Frustrating spins 1/2 on a 10-site fragment of the face-centred cubic lattice

All 10 sites have spin s = 1/2. H = Σ J Sᵢ·Sⱼ over 18 bonds:
J = 1 on 1–4, 1–5, 1–6, 1–8, 2–5, 2–7, 2–8, 2–9, 3–5, 8–10
J = x on 1–2, 4–5, 4–6, 5–7, 5–8, 6–8, 7–9, 8–9
As x rises from 0, bound the first point x* at which the ground state's total spin changes.

Bounds are rounded outwards (lower ones down, upper ones up), and the intercepts and slopes of the states' lines are rounded up. Percentages come from the printed bounds.

Write H = A + xB. For x ≤ 0, Lieb–Mattis applies to the sublattices {1,2,3,10} and {4…9}, of spins 4×1/2 = 2 and 6×1/2 = 3, so S = 1. Let E be the lowest energy with S = 1, and F that of the other 5 sectors. Certified diagonalization (<0.1 s) gives, at x = 0:
S | multiplets | energy ≥ | slope ⟨B⟩ ≤
0 | 42 | −3.836 | 0.909
1 | 90 | −3.951 | 1.418
2 | 75 | −3.399 | 1.639
3 | 35 | −2.620 | 1.786
4 | 9 | −0.448 | 1.825
The one sector left out has energy ≥ 2.499.

Split B into solvable pieces, with S(…) summing spins:
  0.5 S₅·S(4,7,8) ≥ −0.5×(1/2)×(3/2 + 1) = −0.625; likewise S₈·S(5,6,9)
  0.5 S₄·S(5,6) ≥ −0.5×(1/2)×(1 + 1) = −0.5; likewise S₆·S(4,8), S₇·S(5,9) and S₉·S(7,8)
  S₁·S₂ ≥ −(1/2)×(1/2 + 1) = −0.75
Pairs in several pieces get their full J: 2×0.5 = 1 on 4–5, 4–6, 5–8 (and pairs equivalent by symmetry). So B ≥ −2×0.625 − 4×0.5 − 0.75 = −4. By Weyl, F ≥ −3.836 − 4x while E's state at x = 0 gives E ≤ −3.95 + 1.418x, so x* ≥ 0.114/5.418 ≥ 0.0210.

E and F are concave, so they lie above their chords and below their states' lines ⟨A⟩ + x⟨B⟩. The spin holds while one of E's lines is under F's chords, and has changed once one of F's lines is under E's chords. A coarse scan first finds the spin changed at x = 0.5, so start there.
x = 0.5: E ≥ −3.482 with line −3.613 + 0.266x, and F ≥ −3.53 (S = 0) with line −3.576 + 0.094x.
  −3.95 + 1.418x minus F's chord is −0.114 at 0 and 0.289 at 0.5, so x* ≥ 0.5×0.114/0.403 ≥ 0.14.
  −3.576 + 0.094x minus E's chord is 0.375 at 0 and −0.047 at 0.5, so x* ≤ 0.5×0.375/0.422 ≤ 0.45.
x = 0.3: E ≥ −3.598 with line −3.857 + 0.869x, and F ≥ −3.606 (S = 0) with line −3.78 + 0.586x.
  −3.857 + 0.869x minus F's chord is −0.021 at 0 and 0.0097 at 0.3, so x* ≥ 0.3×0.021/0.0307 ≥ 0.205.
  −3.78 + 0.586x minus E's chord is 0.171 at 0 and −0.0062 at 0.3, so x* ≤ 0.3×0.171/0.1772 ≤ 0.290.
x = 0.25: E ≥ −3.644 with line −3.891 + 0.992x, and F ≥ −3.637 (S = 0) with line −3.8 + 0.658x.
  [0, 0.25] is safe: at worst, at 0.25, −3.643 < −3.637.
  −3.891 + 0.992x minus F's chord is −0.006 at 0.25 and 0.0126 at 0.3, so x* ≥ 0.25 + 0.05×0.006/0.0186 ≥ 0.266.
  −3.78 + 0.586x minus E's chord is 0.0105 at 0.25 and −0.0062 at 0.3, so x* ≤ 0.25 + 0.05×0.0105/0.0167 ≤ 0.282.
x = 0.27: E ≥ −3.6243 with line −3.8791 + 0.944x, and F ≥ −3.6235 (S = 0) with line −3.7935 + 0.6298x.
  [0.25, 0.27] is safe: at worst, at 0.27, −3.6242 < −3.6235.
  −3.8791 + 0.944x minus F's chord is −0.00072 at 0.27 and 0.0101 at 0.3, so x* ≥ 0.27 + 0.03×0.00072/0.01082 ≥ 0.2719.
  −3.7935 + 0.6298x minus E's chord is 0.000846 at 0.27 and −0.00656 at 0.3, so x* ≤ 0.27 + 0.03×0.000846/0.007406 ≤ 0.2735.
x = 0.274: E ≥ −3.6206 with line −3.8765 + 0.9343x, and F ≥ −3.621 (S = 0) with line −3.7919 + 0.6241x.
  −3.8765 + 0.9343x minus F's chord is −0.000739 at 0.27 and 0.0004982 at 0.274, so x* ≥ 0.27 + 0.004×0.000739/0.0012372 ≥ 0.2723.
  −3.7935 + 0.6298x minus E's chord is 0.000846 at 0.27 and −0.0003348 at 0.274, so x* ≤ 0.27 + 0.004×0.000846/0.0011808 ≤ 0.2729.

So 0.2723 ≤ x* ≤ 0.2729. The width is 0.22% of the lower end, and Weyl's bound reached 7.7% of that end. To first order in x, S = 0 would cross at (−3.836 + 3.951)/(1.418 − 0.909) ≈ 0.226. Classical spins start to cant near 0.276. Further diagonalization finds a ground state with S = 0 at x = 0.274, 0.5, 1, 1.5, 2, 3, 5 and 10.